Zero-range trimers of two identical ¹⁶⁸Er bosons and one ¹⁷⁴Yb atom

Two identical ¹⁶⁸Er bosons and one ¹⁷⁴Yb atom are at rest in the continuum, with orbital angular momentum L = 0. Units are such that ħ²/2m = 1 and 28/29. The ¹⁶⁸Er–¹⁷⁴Yb pairs alone have zero-range s-wave forces, which act only while the third particle's wave number q is below Λ = 1. The scattering length is a = −30, −200, −3000, ∞, 5000, 100 or 40. Enclose the trimers' energies E = −B.

Bounds and ranges are rounded outwards (lower ends down, upper ends up), with λ rounded up. Percentage excesses come from the printed bounds.

Counting levels. Below the dimer threshold, the number of levels under −B equals the number of eigenvalues above 1 of the Skorniakov–Ter-Martirosian kernel K(q, q′) on 0 < q < Λ (Birman–Schwinger). With k = ħ²/2m, a pair ij and its spectator l have kinetic energy κp² + νq², where κ = kᵢ + kⱼ and ν = kₗ + kᵢkⱼ/κ, and d(q) is the pair's inverse scattering amplitude. Passing a particle k from a pair κ to a pair κ′ contributes w/(π sin φ) times the Legendre function Q₀(z) = artanh(1/z), where sin φ = k/√(κκ′) and w counts the exchanges:
¹⁶⁸Er–¹⁷⁴Yb has κ = 57/29 and ν = 85/57, so d(q) = √(0.7587q² + (29/57)B) − 1/a;
w = 1 and sin φ ≈ 0.4912 give K ≈ 0.6480 Q₀[((57/29)q² + (57/29)q′² + B)/((56/29)qq′)]/√(d(q) d(q′)).
These decimals are rounded, and everything is calculated from the unrounded κ, ν and sin φ.

Scale invariance. At B = 1/a = 0 and without the cut-off, K multiplies q^(is − 1/2) by 2w sinh(φs)/[s sin 2φ cosh(πs/2)]. At s = 0 and φ ≈ 0.51350 this becomes 2wφ/sin 2φ, which is at most λ = 1.201. It falls to 1 at s₀ ∈ [0.40452, 0.40453], so when every a is infinite there is an Efimov tower, with energy ratios tending to exp(2π/s₀) ≈ 5.6×10⁶. Since Q₀ is positive and falls as B grows, Schur's test rules out levels below −B if d(q) ≥ λq√(ν/κ) for all q < Λ. Take a = ∞. The worst q is Λ, so B ≤ κ(λΛ√(ν/κ) + 1/a)² − νΛ² ≤ 0.660.

Sharper tests. A trace of K² or K⁴ below 1 also excludes levels. For two-sided bounds, K is interpolated at n Gauss points on each of about 13 panels (more at shallower depths). Analyticity bounds the error in the Hilbert–Schmidt norm by a δ ∝ 3⁻ⁿ, and no eigenvalue moves by more. For the lowest level:
test | B ≥ | B ≤ | its excess over the best lower bound | time
Schur's test | – | 0.660 | 8.6×10⁶% | <0.01 s
tr K² < 1 | – | 0.000366 | 4662% | 0.05 s
tr K⁴ < 1 | – | 2.69×10⁻⁵ | 250% | 0.08 s
n = 7, δ ≈ 0.16 | – | 0.00207 | 26831% | 0.05 s
n = 10, δ ≈ 0.0060 | 5.3×10⁻⁶ | 1.5×10⁻⁵ | 95% | 0.2 s
n = 14, δ ≈ 7.4×10⁻⁵ | 7.653×10⁻⁶ | 7.721×10⁻⁶ | 0.45% | 0.2 s
n = 19, δ ≈ 3.0×10⁻⁷ | 7.68644×10⁻⁶ | 7.68690×10⁻⁶ | 0.0060% | 0.3 s
At that level K's largest eigenvalues in size are about 1.000, 0.634, 0.355, 0.192 and 0.104; all but the 1 are slack in the traces. As the depth below threshold shrinks, the three highest eigenvalues rise (uncertified; the trace runs over all, unrounded):
depth | first | second | third | tr K²
0.0008 | 0.8419 | 0.3809 | 0.1541 | 0.8822
8×10⁻⁵ | 0.9362 | 0.5178 | 0.2532 | 1.228
8×10⁻⁶ | 0.9991 | 0.6320 | 0.3536 | 1.574
8×10⁻⁷ | 1.043 | 0.7246 | 0.4482 | 1.921
8×10⁻⁸ | 1.074 | 0.7990 | 0.5339 | 2.267
8×10⁻¹⁰ | 1.114 | 0.9073 | 0.6761 | 2.960
8×10⁻¹² | 1.138 | 0.9791 | 0.7835 | 3.653

The spectrum, with n = 19 (14 for the last column) and up to five levels. Depths are measured from the threshold.
a | threshold B | depths of the levels | any other is shallower than
−30 | 0 | none found | 1×10⁻¹¹
−200 | 0 | none found | 1×10⁻¹¹
−3000 | 0 | [2.742×10⁻⁶, 2.743×10⁻⁶] | 1×10⁻¹¹
∞ | 0 | [7.686×10⁻⁶, 7.687×10⁻⁶] | 1×10⁻¹¹
5000 | 7.862×10⁻⁸ | [1.127×10⁻⁵, 1.128×10⁻⁵]; [7.460×10⁻⁹, 7.462×10⁻⁹] | 1×10⁻¹¹
100 | 0.0001966 | [0.0003900, 0.0003901] | 2×10⁻⁸
40 | 0.001228 | [0.001353, 0.001354] | 1×10⁻⁷
At a = −3000 the trimer is Borromean, as no pair binds.